Density-matrix bounds for HOCl⁺ as Cl–O–H bends, (9e, 7o)

The model geometry is Cs, with these bond lengths in Å: Cl–O 1.58; O–H 1.00. Angle: H–O–Cl 110°. From there the angle Cl–O–H is set to θ = 90°, 105°, 120°, 135°, 150° and 165°. At each point H is the Coulomb Hamiltonian of 9 electrons in the 7 natural orbitals of a ²A″ CASSCF/cc-pVDZ solution, with 8 inner orbitals (7 a′, 1 a″) kept full. This finite model is defined by its integrals in double precision, and its lower bounds say nothing about the continuum.

Orbitals at 105° (Cs labels; main atomic weights):
1 (a′): on O; O 2s 77%, O 2p 12%
2 (a′): σ(O–H); O 2p 69%, H 1s 24%
3 (a″): π(Cl–O); O 2p 53%, Cl 3p 46%
4 (a′): σ(Cl–O); O 2p 58%, Cl 3p 39%
5 (a″): π*(Cl–O); Cl 3p 54%, O 2p 46%
6 (a′): σ*(Cl–O); Cl 3p 51%, O 2p 33%
7 (a′): σ*(O–H); H 1s 60%, O 2p 18%, non-valence 15%

E(θ) is H's lowest doublet eigenvalue, in millihartree (mEh) from −534.474 hartree. The correlation energy will mean its depth below Φ, the high-spin determinant of these orbitals with most weight in that state. How do the lower bounds hold up along this path, and what do they prove about its shape?

Energy bounds are rounded outwards (lower ones down, upper ones up). The gaps and percentages that follow come from the printed numbers.

⟨H⟩ is linear in the one- and two-electron density matrices (the moments), so its minimum under conditions that every state obeys is a lower bound, here certified in interval arithmetic. The minimizing moments are called the optimum. With annihilators a, occupations n = a†a and their total N, ⟨B†B⟩ ≥ 0 for any linear combination B of monomials aa (D), a†a† (Q) or a†a (G). For aaa (T1) or a†aa (T2), the three-electron terms cancel in ⟨B†B + BB†⟩ ≥ 0. With S_z = S = 1/2, the sum rules are ⟨X(N↑ − 5)⟩ = ⟨X(N↓ − 4)⟩ = ⟨XS₊⟩ = 0 for X = 1 or a†a.

Full CI gives the trial state Ψ (²A″), which is numerically exact, so the gaps below are the lower bounds' own slack.
θ | natural occupations | weight of Φ | correlation energy | E ≤
90° | 2.00 1.97 1.97 1.95 1.03 0.06 0.03 | 0.95 | 97.7 | −82.823
105° | 2.00 1.98 1.97 1.95 1.03 0.06 0.02 | 0.95 | 94.7 | −94.532
120° | 2.00 1.98 1.97 1.95 1.03 0.05 0.02 | 0.95 | 92.2 | −90.813
135° | 2.00 1.98 1.97 1.95 1.03 0.05 0.02 | 0.95 | 89.5 | −76.046
150° | 2.00 1.98 1.97 1.95 1.03 0.05 0.02 | 0.95 | 85.4 | −55.233
165° | 2.00 1.98 1.98 1.96 1.02 0.05 0.02 | 0.96 | 78.9 | −35.069

Lower bounds, with each gap as a share of the correlation energy:
θ | DQ | DQG | DQG+T1 | DQG+T1+T2
90° | −395 (320%) | −88.48 (5.8%) | −86.40 (3.7%) | −83.243 (0.43%)
105° | −384 (306%) | −100.29 (6.1%) | −98.07 (3.7%) | −94.900 (0.39%)
120° | −365 (297%) | −96.74 (6.4%) | −94.31 (3.8%) | −91.147 (0.36%)
135° | −340 (295%) | −82.13 (6.8%) | −79.47 (3.8%) | −76.357 (0.35%)
150° | −310 (298%) | −61.34 (7.2%) | −58.49 (3.8%) | −55.526 (0.34%)
165° | −278 (308%) | −40.79 (7.3%) | −37.93 (3.6%) | −35.334 (0.34%)
mean seconds | 0.4 | 0.6 | 1.1 | 9.1

Next is the DQG optimum, uncertified. An eigenvalue is the least value of a condition's mean square over B with coefficients of norm 1 (– if above −10⁻⁵).
θ | DQG gap | largest difference from Ψ's occupations | T1 eigenvalue | T2 eigenvalue | gap closed by T1
90° | 5.657 | 0.0069 | −0.0028 | −0.0046 | 37%
105° | 5.758 | 0.0071 | −0.0034 | −0.0052 | 39%
120° | 5.927 | 0.0073 | −0.0038 | −0.0057 | 41%
135° | 6.084 | 0.0075 | −0.0041 | −0.0061 | 44%
150° | 6.107 | 0.0074 | −0.0040 | −0.0061 | 47%
165° | 5.721 | 0.0067 | −0.0039 | −0.0056 | 50%

At 105°, Ψ has the leading weights |2222100⟩ 0.946, |2211210⟩ 0.025, |2220120⟩ 0.011 (digits are occupations of that point's natural orbitals, in order). The DQG optimum violates T1, for example on orbitals 2 [σ(O–H)], 4 [σ(Cl–O)], 6 [σ*(Cl–O)] and 7 [σ*(O–H)]. Take B₁ = a₆↓a₂↓a₂↑ and B₂ = a₇↓a₄↓a₂↑ (braces are anticommutators).
rounded mean of | Ψ | DQG
{B₁†, B₁} = n₂↑n₂↓n₆↓ + (1−n₂↑)(1−n₂↓)(1−n₆↓) = 1 − n₂↑ − n₂↓ − n₆↓ + n₂↑n₂↓ + n₂↑n₆↓ + n₂↓n₆↓ | 0.0301 | 0.0313
{B₂†, B₂} = n₂↑n₄↓n₇↓ + (1−n₂↑)(1−n₄↓)(1−n₇↓) | 0.0038 | 0.0020
{B₁†, B₂} = [n₂↑ + (1−n₂↑)]a†₂↓a†₆↓a₇↓a₄↓ = a†₂↓a†₆↓a₇↓a₄↓ | −0.0096 | −0.0108
In the last column the cross term's size exceeds the Cauchy–Schwarz limit √(0.0313×0.0020) = 0.0079. For B = B₁ + 3B₂, ⟨B†B + BB†⟩ = 0.0313 + 9×0.0020 − 6×0.0108 = −0.0155, against 0.0067 in Ψ. Alone, this 2×2 block gains next to nothing.

That optimum also violates T2, for example on orbitals 2 [σ(O–H)], 4 [σ(Cl–O)], 6 [σ*(Cl–O)] and 7 [σ*(O–H)]. Take B₁ = a†₄↓a₇↑a₂↑ and B₂ = a†₇↓a₇↑a₆↑.
rounded mean of | Ψ | DQG
{B₁†, B₁} = n₂↑(1−n₄↓)n₇↑ + (1−n₂↑)n₄↓(1−n₇↑) = n₄↓ − n₂↑n₄↓ + n₂↑n₇↑ − n₄↓n₇↑ | 0.0002 | 0.0010
{B₂†, B₂} = n₆↑n₇↑(1−n₇↓) + (1−n₆↑)(1−n₇↑)n₇↓ | 0.0022 | 0.0004
{B₁†, B₂} = [n₇↑ + (1−n₇↑)]a†₂↑a†₇↓a₆↑a₄↓ = a†₂↑a†₇↓a₆↑a₄↓ | 0.0004 | 0.0020
In the last column the cross term's size exceeds the Cauchy–Schwarz limit √(0.0010×0.0004) = 0.0006. For B = B₁ − B₂, ⟨B†B + BB†⟩ = 0.0010 + 0.0004 − 2×0.0020 = −0.0026, against 0.0016 in Ψ. Alone, this 2×2 block gains next to nothing.

At 150°, where the DQG gap is largest in mEh, Ψ has the leading weights |2222100⟩ 0.951, |2211210⟩ 0.024, |2220120⟩ 0.0095. The DQG optimum violates T1, for example on orbitals 2 [σ(O–H)], 3 [π(Cl–O)], 5 [π*(Cl–O)] and 7 [σ*(O–H)]. Take B₁ = a₅↓a₂↓a₂↑ and B₂ = a₇↑a₃↓a₂↓.
rounded mean of | Ψ | DQG
{B₁†, B₁} = n₂↑n₂↓n₅↓ + (1−n₂↑)(1−n₂↓)(1−n₅↓) = 1 − n₂↑ − n₂↓ − n₅↓ + n₂↑n₂↓ + n₂↑n₅↓ + n₂↓n₅↓ | 0.0315 | 0.0345
{B₂†, B₂} = n₂↓n₃↓n₇↑ + (1−n₂↓)(1−n₃↓)(1−n₇↑) | 0.0028 | −0.0004
{B₁†, B₂} = −[n₂↓ + (1−n₂↓)]a†₂↑a†₅↓a₇↑a₃↓ = −a†₂↑a†₅↓a₇↑a₃↓ | 0.0074 | 0.0071
The last column's −0.0004 for B₂ is already impossible, and the cross term makes it worse. For B = B₁ − 3B₂, ⟨B†B + BB†⟩ = 0.0345 − 9×0.0004 − 6×0.0071 = −0.0117, against 0.0123 in Ψ. Alone, this 2×2 block gains next to nothing.

That optimum also violates T2, for example on orbitals 2 [σ(O–H)], 3 [π(Cl–O)], 5 [π*(Cl–O)] and 7 [σ*(O–H)]. Take B₁ = a†₇↓a₅↓a₂↑ and B₂ = a†₇↓a₇↑a₃↓.
rounded mean of | Ψ | DQG
{B₁†, B₁} = n₂↑n₅↓(1−n₇↓) + (1−n₂↑)(1−n₅↓)n₇↓ = n₇↓ + n₂↑n₅↓ − n₂↑n₇↓ − n₅↓n₇↓ | 0.0313 | 0.0350
{B₂†, B₂} = n₃↓n₇↑(1−n₇↓) + (1−n₃↓)(1−n₇↑)n₇↓ | 0.0034 | −0.0003
{B₁†, B₂} = [(1−n₇↓) + n₇↓]a†₂↑a†₅↓a₇↑a₃↓ = a†₂↑a†₅↓a₇↑a₃↓ | −0.0074 | −0.0071
The last column's −0.0003 for B₂ is already impossible, and the cross term makes it worse. For B = B₁ + 3B₂, ⟨B†B + BB†⟩ = 0.0350 − 9×0.0003 − 6×0.0071 = −0.0103, against 0.0175 in Ψ. Alone, this 2×2 block gains next to nothing.

At 165°, Ψ has the leading weights |2222100⟩ 0.956, |2211210⟩ 0.021, |2220120⟩ 0.0081. The DQG optimum violates T1, for example on orbitals 2 [σ(O–H)], 3 [π(Cl–O)], 5 [π*(Cl–O)] and 7 [σ*(O–H)]. Take B₁ = a₅↓a₂↓a₂↑ and B₂ = a₇↑a₃↓a₂↓.
rounded mean of | Ψ | DQG
{B₁†, B₁} = n₂↑n₂↓n₅↓ + (1−n₂↑)(1−n₂↓)(1−n₅↓) = 1 − n₂↑ − n₂↓ − n₅↓ + n₂↑n₂↓ + n₂↑n₅↓ + n₂↓n₅↓ | 0.0274 | 0.0296
{B₂†, B₂} = n₂↓n₃↓n₇↑ + (1−n₂↓)(1−n₃↓)(1−n₇↑) | 0.0030 | −0.0002
{B₁†, B₂} = −[n₂↓ + (1−n₂↓)]a†₂↑a†₅↓a₇↑a₃↓ = −a†₂↑a†₅↓a₇↑a₃↓ | 0.0073 | 0.0072
The last column's −0.0002 for B₂ is already impossible, and the cross term makes it worse. For B = B₁ − 3B₂, ⟨B†B + BB†⟩ = 0.0296 − 9×0.0002 − 6×0.0072 = −0.0154, against 0.0106 in Ψ. Alone, this 2×2 block gives E ≥ −40.77, closing 0.3% of the gap.

One point's lower bound and another's upper bound enclose E(165°) − E(105°), which the trial energies put at 59.463.
conditions | at least | at most | width over that
DQG | −40.79 − (−94.532) = 53.742 | −35.069 − (−100.29) = 65.221 | 19%
DQG+T1 | −37.93 − (−94.532) = 56.602 | −35.069 − (−98.07) = 63.001 | 11%
DQG+T1+T2 | −35.334 − (−94.532) = 59.198 | −35.069 − (−94.900) = 59.831 | 1.1%
DQG+T1 proves that 105° is the lowest of these points in this orbital space, whereas DQG cannot rule out 120°.